Bounds on the spread of a 2a₁′ hole in cyclic Be₃

Be₃ is an equilateral triangle in the yz plane with a vertex on the z axis. It has Be–Be = 2.20 Å. Ĥ is the Coulomb Hamiltonian of 6 electrons (6 more are frozen) in 10 orbitals: 2a₁′² 2e′⁴ of Hartree–Fock (RHF) in cc-pVDZ, and the lowest 7 of the 9 virtual combinations closest to the ANO-RCC-MB space. Its rounded integrals define a finite-basis problem, not the continuum one. Energies are in eV, with totals counted from E(RHF) = −43.714 Eh. The Fock levels are 2a₁′ −13.02, 2e′ −6.91, 1a₂″ 0.44, 3a₁′ 0.95, 3e′ 1.76, 1e″ 4.81 and 1a₂′ 8.51. Percentages are uncertified weights of vectors in excitations i → a of the RHF determinant (only the largest are listed).

ψ is the lowest of 1294 ¹A₁ states (in C₂v). An electron is suddenly removed from 2a₁′. Bound the probability F(t) that the ion is left less than t above ψ, from k Lanczos steps on the normalized hole state. Their diagonal and off-diagonal elements a_k and b_k are fixed by its first 2k energy moments (ψ comes from an untimed, verified diagonalization). Bounds are rounded outwards. Widths are taken from the printed bounds; other table entries, intermediate steps and diagnostics use unrounded values.

The 2a₁′ spin orbital has occupation 0.9691, and its hole spreads over 838 ²A₁ states with mean a₁ = 13.893, against Koopmans' 13.02. The variance, b₁² = 2.735², is 30% 2a₁′² → 3a₁′, 23% 2e′² → 3e′ and 23% 2a₁′ 2e′ → 3e′. By Cantelli, F(10) ≤ 2.735²/(2.735² + 3.893²) ≈ 0.331 and F(22) ≥ 8.107²/(2.735² + 8.107²) ≈ 0.897.

With a₂ = 18.067 and b₂ = 6.000, the orthonormal polynomials at t = 16 are p₁ = 2.107/2.735 = 0.7704 and p₂ = (−2.067×0.7704 − 2.735)/6.000 = −0.7212. So a line at 16 can hold at most 1/(1 + 0.7704² + 0.7212²) ≈ 0.474. It does so when the Lanczos matrix is extended to 3×3 with the diagonal element 16 − 6.000×0.7704/(−0.7212) ≈ 22.4, which gives the rounded weights 0.5115 at 11.6, 0.4730 at 16 and 0.0155 at 26.8. By the Chebyshev–Markov–Stieltjes inequalities, its weight below t, without and with that line, encloses the true one: F(16) is in [0.511, 0.985]. No gap is needed.

The chain goes on with (a, b) = (21.0, 6.9), (26.9, 9.1), …, and 32 steps take 27 ms. The table bounds F(t), and its last row the most that any cell of a fine partition of the energy axis can hold:
t | k = 1 | k = 2 | k = 4 | k = 8 | k = 16 | k = 32
10 | [0, 0.331] | [0, 0.195] | [0, 0.140] | [0, 0.097] | [0, 0.047] | [0, 0.001]
12 | [0, 0.677] | [0, 0.651] | [0.037, 0.527] | [0.152, 0.311] | [0.172, 0.260] | [0.182, 0.183]
13 | [0, 0.904] | [0.004, 0.883] | [0.128, 0.697] | [0.172, 0.568] | [0.213, 0.440] | [0.327, 0.336]
14 | [0.001, 1] | [0.133, 0.944] | [0.223, 0.882] | [0.272, 0.844] | [0.324, 0.796] | [0.333, 0.750]
15 | [0.140, 1] | [0.344, 0.969] | [0.370, 0.960] | [0.544, 0.913] | [0.721, 0.866] | [0.799, 0.827]
16 | [0.372, 1] | [0.511, 0.985] | [0.596, 0.972] | [0.700, 0.949] | [0.811, 0.889] | [0.825, 0.877]
18 | [0.692, 1] | [0.711, 1] | [0.835, 0.984] | [0.864, 0.975] | [0.886, 0.969] | [0.900, 0.965]
22 | [0.897, 1] | [0.916, 1] | [0.941, 0.999] | [0.958, 0.994] | [0.968, 0.987] | [0.972, 0.983]
any one line | ≤ 1 | ≤ 0.90 | ≤ 0.67 | ≤ 0.60 | ≤ 0.49 | ≤ 0.46

Diagonalization (uncertified) finds the main lines 0.12 at 10.10 (45% 2e′² → 3a₁′), 0.14 at 12.44 (32% 2e′³ → 3e′²), 0.40 at 14.00 (37% 2a₁′ hole) and 0.074 at 14.36 (56% 2e′³ → 1a₂″ 1e″). The widest interval left, at t = 14, is 0.004 eV from the line at 14.00. At k = 16, the moments prove that no state of the ion holds half of the 2a₁′ hole, so the orbital picture fails for it.

For each hole, the same bounds on F at a window's two ends bound the weight in it:
hole | occupation | a₁ | b₁ | k | heaviest Ritz line | window | weight in it
2a₁′ | 0.969 | 13.89 | 2.74 | 32 | 0.426 at 14.01 | 12 to 16 | [0.642, 0.694]
2e′ | 0.865 | 8.22 | 2.32 | 32 | 0.931 at 7.67 | 6 to 10 | [0.931, 0.932]